The 4fδ level of AlHe¹⁴⁺ at R = 1.5 bohr

An electron in ℝ³ has H = −½Δ − 13/r_A − 2/r_B in atomic units, with A and B fixed 1.5 apart. In ξ = (r_A+r_B)/1.5 and η = (r_B−r_A)/1.5, 4fδ has axial angular momentum m = 2, no node in ξ and one node in η. We enclose the 4fδ eigenvalue E.

Bounds are rounded outwards (lower ones down, upper ones up). Gaps and percentages come from the printed numbers, unless stated otherwise.

At R = 0 the level is the 4f state of charge 15, at −225/32. 3dδ and 4fδ never cross, so at large R they end at −169/18 (n = 3 on A) and −169/32 (n = 4 on A), 4fδ with parabolic numbers n₁ = 0, n₂ = 1.

With E = −(8/9)p², 2r_Ar_B(H−E) splits into
X = −∂(ξ²−1)∂ + 4/(ξ²−1) + p²(ξ²−1) − 22.5ξ on ξ > 1 and Y = −∂(1−η²)∂ + 4/(1−η²) + p²(1−η²) − 16.5η on |η| < 1.
Let α be X's lowest eigenvalue, and β Y's second. Both grow with p, and they cancel at the p of 4fδ. So any p and λ with α ≥ λ ≥ −β prove E ≥ −(8/9)p², and the reverse inequalities prove the reverse.

For a lower bound take p = 2.73 and λ = −16.5, and put ν = 22.5/2p = 375/91 and x = 5.46(ξ−1). Expand in Laguerre functions, f = x e^(−x/2) Σ cₖLₖ⁽²⁾(x), whose squared norms go as the binomials C(k+2,2). X is the diagonal 10.92(k+3/2) − ν(ν−1) − 22.5, plus D†D with D = x d/dx + x/2 − 284/91, minus 10.92/(x+10.92). D†D is a sum of squares that link neighbouring k. The last term is −1 plus more squares, since f²x/(x+10.92) is the minimum of (f−d)² + xd²/10.92 over a second series d with coefficients dₖ. Dropping the squares that reach k ≥ 3 can only lower X + 16.5. It leaves a diagonal tail ≥ 29.2 and this form, exact in the proof and rounded here:
−3.481c₀² + 22.32c₁² + 110.2c₂² + (2.121c₀ + 3c₁)² + 3(1.121c₁ + 4c₂)² + (c₀ − d₀)² + 3(c₁ − d₁)² + 6(c₂ − d₂)² + 0.2747(d₀ − d₁)² + 1.099(d₁ − d₂)².
Gaussian elimination, here and below on the exact form, gives the pivots 1.27 (d₀), 1.23 (c₀), 4.28 (d₁), 4.42 (c₁), 6.76 (d₂), 120 (c₂). Each negative one counts an eigenvalue under λ, and with no negative pivot, α ≥ −16.5.

On series Σ (2l+1)uₗPₗ⁽²⁾(η) of associated Legendre functions, Y − 16.5 has the form Σ C(l+2,4)[(2l+1)(l²+l−33)uₗ² + 16.5(l+3)(uₗ−uₗ₊₁)² + 7.4529(l+3)(l+4)(uₗ−uₗ₊₂)²/(2l+3)]. Dropping the squares that reach l ≥ 9 leaves a tail ≥ 57 and this symmetric 7×7 band matrix:
l | diagonal | to l+1 | to l+2 | pivot
2 | −20.56 | −82.5 | −31.94 | −20.6
3 | 16.40 | −495 | −173.9 | 347
4 | 1074 | −1733 | −569.1 | 736
5 | 6816 | −4620 | −1445 | 1740
6 | 26904 | −10395 | −3130 | 5069
7 | 76100 | −20790 | – | 27748
8 | 163150 | – | – | 128051
With one negative pivot, β ≥ 16.5 and E ≥ −(8/9)(2.73)² ≥ −6.625.

For an upper bound keep every square, but set the coefficients with k ≥ 3 or l ≥ 9 to zero, which can only raise α and β. At p = 2.71, λ = −16.5 and ν = 1125/271, X + 16.5 gives
−3.822c₀² + 21.05c₁² + 107.1c₂² + (2.151c₀ + 3c₁)² + 3(1.151c₁ + 4c₂)² + 6(0.1513c₂)² + (c₀ − d₀)² + 3(c₁ − d₁)² + 6(c₂ − d₂)² + 0.2768(d₀ − d₁)² + 1.107(d₁ − d₂)² + 2.768d₂²,
which is about −2.0 at (d₀, c₀, d₁, c₁, d₂, c₂) = (4, 5, 0, −1, 0, 0), so α < −16.5. Y − 16.5 gives Σ C(l+2,4)[(2l+1)(l²+l−33)uₗ² + 16.5(l+3)(uₗ−uₗ₊₁)² + 7.3441(l+3)(l+4)(uₗ−uₗ₊₂)²/(2l+3)]:
l | diagonal | to l+1 | to l+2 | pivot
2 | −21.03 | −82.5 | −31.47 | −21.0
3 | 13.86 | −495 | −171.4 | 338
4 | 1065 | −1733 | −560.8 | 703
5 | 6792 | −4620 | −1424 | 1456
6 | 26850 | −10395 | −3085 | 414
7 | 82066 | −20790 | – | −569188
8 | 211934 | – | – | 224873
With 2 negative pivots, β < 16.5 and E < −6.528.

Keeping N Laguerre and L Legendre terms, and tuning p, gives these bounds on E. The spreads are the distances between the two bounds on α, and on β, at the true p.
N | L | α spread | β spread | lower | upper | gap/(−E) | time
0 | 0 | – | – | −23.2 | none | – | 9 ms
2 | 3 | 0.1 | 7 | −8.30 | −6.11 | 33% | 10 ms
2 | 5 | 0.1 | 1 | −6.90 | −6.55 | 5.3% | 10 ms
3 | 7 | 2×10⁻⁵ | 0.006 | −6.5861 | −6.5842 | 0.029% | 10 ms
3 | 9 | 2×10⁻⁵ | 1×10⁻⁵ | −6.584337 | −6.584326 | 0.00017% | 50 ms
4 | 11 | 1×10⁻⁷ | 7×10⁻⁹ | −6.584328956 | −6.584328914 | 6.4×10⁻⁷% | 9 ms
The first row, with no squares, solves 6p + 11.25/p − 126.5625/p² = 28. With long cuts but one whole group of squares omitted, the bound is −13.4 without 16.5(1−η) (104% too low), −9.24 without p²(1−η²) (40% too low), −7.43 without D†D (13% too low) and −6.661 without the differences of the dₖ (1.2% too low).

Uncertified, the eigenfunctions of X and Y for 4fδ have ⟨ξ⟩ = 1.778, ⟨ξ²⟩ = 3.339, ⟨η⟩ = 0.190 and ⟨η²⟩ = 0.237. So ⟨1/r_A⟩ = (4/3)(1.778 + 0.190)/(3.339 − 0.237) = 0.846, ⟨1/r_B⟩ = (4/3)(1.778 − 0.190)/(3.339 − 0.237) = 0.683. Their unrounded values give ⟨−½Δ⟩ = 5.78 and, by the virial theorem, dE/dR = 0.54.

Going through the united atom's n = 4 shell, cuts that reach a gap of 0.01% before rounding give:
level | ξ, η nodes | p | N | L | E
4sσ | 3, 0 | 2.6 | 6 | 7 | [−5.9804, −5.9798]
4pσ | 2, 1 | 2.6 | 5 | 9 | [−6.1960, −6.1958]
4pπ | 2, 0 | 2.6 | 4 | 7 | [−6.0711, −6.0705]
4dσ | 1, 2 | 2.8 | 4 | 10 | [−6.7370, −6.7368]
4dπ | 1, 1 | 2.7 | 4 | 8 | [−6.3765, −6.3760]
4dδ | 1, 0 | 2.6 | 4 | 7 | [−6.1914, −6.1912]
4fσ | 0, 3 | 3.1 | 3 | 10 | [−8.6615, −8.6605]
4fπ | 0, 2 | 2.8 | 3 | 9 | [−7.0799, −7.0794]
4fδ | 0, 1 | 2.7 | 3 | 8 | [−6.5845, −6.5843]
4fφ | 0, 0 | 2.7 | 3 | 6 | [−6.3412, −6.3405]
This proves 4fσ < 4fπ < 4dσ < 4fδ < 4dπ < 4fφ < 4pσ < 4dδ < 4pπ < 4sσ.